A two-dimensional donor in a disc with a magnetic field, a flux line and a Robin wall: local-energy bounds

In effective atomic units, H = ½(−i∇ + A)² − 1/r acts in the 2D continuum region r < 2, with ∂ψ/∂r = ½ψ at r = 2. The vector potential A_φ = r + 0.25/r describes a uniform field B = 2 and a line of 0.25 flux quanta at the centre. States go as e^(imφ). The wave function is regular at r = 0. Bound E, the second level with m = 0, from both sides. Levels are counted within that sector.

Bounds are rounded outwards (lower ones down, upper ones up). Gaps come from the printed numbers.

Here ½(m/r + A_φ)² = 0.03125/r² + 0.25 + ½r², so the kinetic energy has angular momentum 1/4.

Put r = 2x and write the radial function as r^(1/4) f(x). On 0 < x < 1,
  Hf = [−2x f″ − 3f′ − (8 − 4x − 32x³)f]/(16x).
The boundary condition is f′(1) = (3/4)f(1). Any such f with one simple node and a bounded local energy e = Hf/f is the second eigenfunction of H − e, with eigenvalue 0, so E lies between the extremes of e. The node is put at x = 10/21. For e to stay finite, f needs f′(0) = −(8/3)f(0) (the cusp) and f″(10/21) = −(63/20)f′(10/21).

The simplest choice is f = 2142300 − 5712800x + 623767x² + 5539457x³ − 3141096x⁴ = (10 − 21x)(214230 − 121397x − 192557x² + 149576x³). Then e = (4803393 − 4329868x + 4888524x² − 3286400x³ − 6161824x⁴ + 4786432x⁵)/(3427680 − 1942352x − 3080912x² + 2393216x³), which is least at x = 1 and greatest near x = 0.68, so 0.877 ≤ E ≤ 1.718.

Degree 5 allows:
  f = (10 − 21x)(7830 − 4437x − 9147x² + 10273x³ − 2583x⁴) = 78300 − 208800x + 1707x² + 294817x³ − 241563x⁴ + 54243x⁵,
  f′ = −208800 + 3414x + 884451x² − 966252x³ + 271215x⁴,
  f″ = 3414 + 1768902x − 2898756x² + 1084860x³,
  16x·Hf = 1966530x − 7040013x² + 8850160x³ − 6553193x⁴ − 1345572x⁵ + 9651116x⁶ − 7730016x⁷ + 1735776x⁸,
  e = (196653 − 291030x + 273853x² − 80228x³ − 303036x⁴ + 328736x⁵ − 82656x⁶)/(125280 − 70992x − 146352x² + 164368x³ − 41328x⁴).
Expand both polynomials in x^j(1 − x)^(6 − j):
j | numerator | denominator | ratio
0 | 196653 | 125280 | 1.570
1 | 888888 | 680688 | 1.306
2 | 1768498 | 1377888 | 1.283
3 | 2037944 | 1374640 | 1.483
4 | 1138893 | 742944 | 1.533
5 | 302160 | 221760 | 1.363
6 | 42292 | 30976 | 1.365
The denominators are positive, so f has no other zero and e is a weighted mean of the ratios. Rows 2 and 0 prove 1.283 ≤ E ≤ 1.570. Subdivision sharpens that to 1.365 ≤ E ≤ 1.570, with e least near x = 0.998.

Degree 7 does better:
  f = (10 − 21x)(5790 − 3281x − 5311x² + 1581x³ + 7771x⁴ − 6981x⁵ + 1883x⁶) = 57900 − 154400x + 15791x² + 127341x³ + 44509x⁴ − 233001x⁵ + 165431x⁶ − 39543x⁷,
  f′ = −154400 + 31582x + 382023x² + 178036x³ − 1165005x⁴ + 992586x⁵ − 276801x⁶,
  f″ = 31582 + 764046x + 534108x² − 4660020x³ + 4962930x⁴ − 1660806x⁵,
  16x·Hf = 1308890x − 3418089x² − 705088x³ + 8027547x⁴ − 10356262x⁵ + 5971475x⁶ + 2402356x⁷ − 7614204x⁸ + 5293792x⁹ − 1265376x¹⁰,
  e = (130889 − 66942x − 211087x² + 359472x³ − 280735x⁴ + 7604x⁵ + 256204x⁶ − 223392x⁷ + 60256x⁸)/(92640 − 52496x − 84976x² + 25296x³ + 124336x⁴ − 111696x⁵ + 30128x⁶).
Expand both polynomials in x^j(1 − x)^(8 − j):
j | numerator | denominator | ratio
0 | 130889 | 92640 | 1.4129
1 | 980170 | 688624 | 1.4234
2 | 2985211 | 2141472 | 1.3940
3 | 5016952 | 3600864 | 1.3933
4 | 5169580 | 3623616 | 1.4266
5 | 3244458 | 2289568 | 1.4171
6 | 1282131 | 910880 | 1.4076
7 | 298244 | 212784 | 1.4016
8 | 32269 | 23232 | 1.3890
Rows 8 and 4, rounded outwards, prove 1.3889 ≤ E ≤ 1.4267. Subdivision sharpens that to 1.3889 ≤ E ≤ 1.4148, with e least at x = 1.

The next level in the sector is Δ ≈ 4.19 higher. Polynomials that share a numerical solution's node, near x = 0.4768, are fitted to flatten e about its energy. Checked exactly, they give:
degree | lower | upper | gap/Δ | seconds
6 | 1.375 | 1.452 | 0.018 | 0.02
8 | 1.4022 | 1.4049 | 6.4e-4 | 0.02
10 | 1.40339 | 1.40351 | 2.9e-5 | 0.03
12 | 1.4034503 | 1.4034522 | 4.5e-7 | 0.03

At E ≈ 1.4035 the eigenfunction's series begins 1 − 2.67x + 0.288x² + 2.23x³ + 0.245x⁴ − 2.34x⁵, and f/57900 begins 1 − 2.67x + 0.273x² + 2.20x³ + 0.769x⁴ − 4.02x⁵. The printed f of degree 7 has ⟨r⟩ ≈ 1.366, against 1.366 for the eigenfunction (both uncertified). Its bounds are 0.0062 Δ apart, while its mean energy is only 1.3e-6 Δ above E (from unrounded values). With the node held at 10/21, the fit of degree 12 gives only 1.400 ≤ E ≤ 1.413, a gap of 0.0031 Δ.

Local-energy bounds on the same level as the outer wall moves:
outer wall's r | lower | upper
1.4 | 2.2997 | 2.2998
1.8 | 1.4515 | 1.4516
2 | 1.4034 | 1.4035
2.6 | 1.8990 | 1.8991
Enlarging the cavity from 2 to 2.6 raises the level, which couldn't happen with ψ = 0 on that wall.